Closed-walk bounds for the Kitaev model on a modulated honeycomb lattice, K = (1, 3)

Spins 1/2, with their three Pauli matrices Γ, sit on an infinite honeycomb lattice with a periodic pattern of couplings. Its 2D cell has six sites (A1 to A3, B, C1, C2), and B(0,−1) is B shifted by (0,−1) cells. Each cell's nine bonds form two symmetry classes:
class 1, K₁ = 1: A1–B, A2–B(0,−1), A3–B (making three-arm stars)
class 2, K₂ = 3: A1–C1, A1–C2(1,0), A2–C1, A2–C2, A3–C1(−1,1), A3–C2 (making a connected net)
A site uses a different Γ for each of its bonds in H = Σ K ΓᵢΓⱼ. Bound the ground-state energy per site, e, without assuming a flux sector.

Bounds are rounded outwards (lower ones down, upper ones up), and any percentage after “over” down. Gaps come from the printed bounds.

Kitaev's mapping turns H into free Majorana fermions with conserved bond signs uᵢⱼ = −uⱼᵢ = ±1. For the best signs, e = −⟨|ε|⟩/2, averaged over the eigenvalues ε of Mᵢⱼ = iKuᵢⱼ. Row sums show |ε| ≤ 9. The moments μₙ = ⟨εⁿ⟩ count closed walks, and odd loops cancel against their reverses. Let w₁, w₂, w₃ be the mean product of iu around these loops, from −1 (π flux) to 1:
w₁: A1–B–A3–C2–A2–C1, three hexagons a cell
w₂: A1–C1–A2–C2–A3–B–A2(0,1)–C1(0,1)–A3(1,0)–C2(1,0), three decagons a cell
w₃: A1–B–A3–C2–A2–C1–A3(1,−1)–B(1,−1)–A2(1,0)–C2(1,0), six decagons a cell
With ΣK² = 19 at A1, 3 at B and 27 at C1,
  μ₂ = 19
  μ₄ = 687
  μ₆ = 28359 + 486w₁
  μ₈ = 1244511 + 49248w₁
  μ₁₀ = 56644839 + 3664440w₁ + 65610w₂ + 14580w₃

Cauchy–Schwarz gives e ≥ −√μ₂/2 ≥ −2.1795. An even polynomial that touches t = |ε| from above at 5/2 and 13/2 uses more:
  1643525 + 386364t² − 7248t⁴ + 64t⁶ − 1516320t = (2t − 5)²(2t − 13)²(389 + 72t + 4t²) ≥ 0.
Averaging gives 1516320⟨|ε|⟩ ≤ 5820041 + 31104w₁, which is at most 5851145, at w₁ = 1. So e ≥ −1170229/606528 > −1.9294.

For a trial sector, take u = 1 along each bond as listed, but −1 on A1–C1 and A2–C2, repeated in every cell. Then w₁ = 1, w₂ = 1 and w₃ = 1, and this sector has μ₄ = 687 and μ₆ = 28845. Hölder's inequality gives e ≤ −√(μ₂³/μ₄)/2 ≤ −1.5798, and polynomials under |ε| of degree 8, 12, 16, 20 and 60 give −1.7273, −1.7806, −1.8176, −1.8367 and −1.8579. An uncertified band sum is −1.8593.

Any even polynomial above |ε| on [0, 9] bounds e from below once every loop is given its worst flux. A linear program picks one of each degree, and Sturm's theorem checks it. The last two columns describe the uncertified optimum, and like the gap they use the loop relations.
degree | loop types | e ≥ | with loop relations | relative gap to −1.8579 | touches at t | w₁, w₂, w₃
2 | 0 | −2.1795 | −2.1795 | 17% | 4.4 | –
4 | 0 | −2.0605 | −2.0605 | 11% | 3.7, 9.0 | –
6 | 1 | −1.9283 | −1.9283 | 3.8% | 2.3, 6.6 | 1
8 | 1 | −1.9119 | −1.9119 | 2.9% | 2.1, 6.3, 9.0 | 1
10 | 3 | −1.8841 | −1.8841 | 1.4% | 1.7, 5.1, 7.0 | 1, 1, 1
12 | 6 | −1.8809 | −1.8788 | 1.1% | 1.6, 4.8, 6.9, 9.0 | 1, 1, 1
14 | 15 | −1.8743 | −1.8692 | 0.61% | 1.4, 4.1, 6.2, 7.3 | 1, 1, 1
16 | 27 | −1.8732 | −1.8680 | 0.54% | 1.3, 3.9, 6.1, 7.2, 9.0 | 1, 1, 1
18 | 79 | −1.8713 | −1.8657 | 0.42% | 1.3, 3.5, 5.2, 6.5, 7.3 | 1, 1, 1
20 | 174 | −1.8713 | −1.8651 | 0.39% | 1.2, 3.4, 5.0, 6.4, 7.3, 9.0 | 1, 1, 1
The 15754 loop relations at degree 20 are among the linear inequalities that follow when two loops' signs fix that of a third.

The best lower bound is the table's entry for degree 20 with loop relations, from a separate polynomial that isn't printed. So −1.8651 ≤ e ≤ −1.8579. At degree 20 with the loop relations, w₁ ≤ 0.68 would force e ≥ −1.8577, so over 84% of those hexagons have zero flux; and w₂ ≤ 0.49 would force e ≥ −1.8577, so over 74% of those decagons have zero flux; and w₃ ≤ 0.45 would force e ≥ −1.8577, so over 72% of those decagons have zero flux.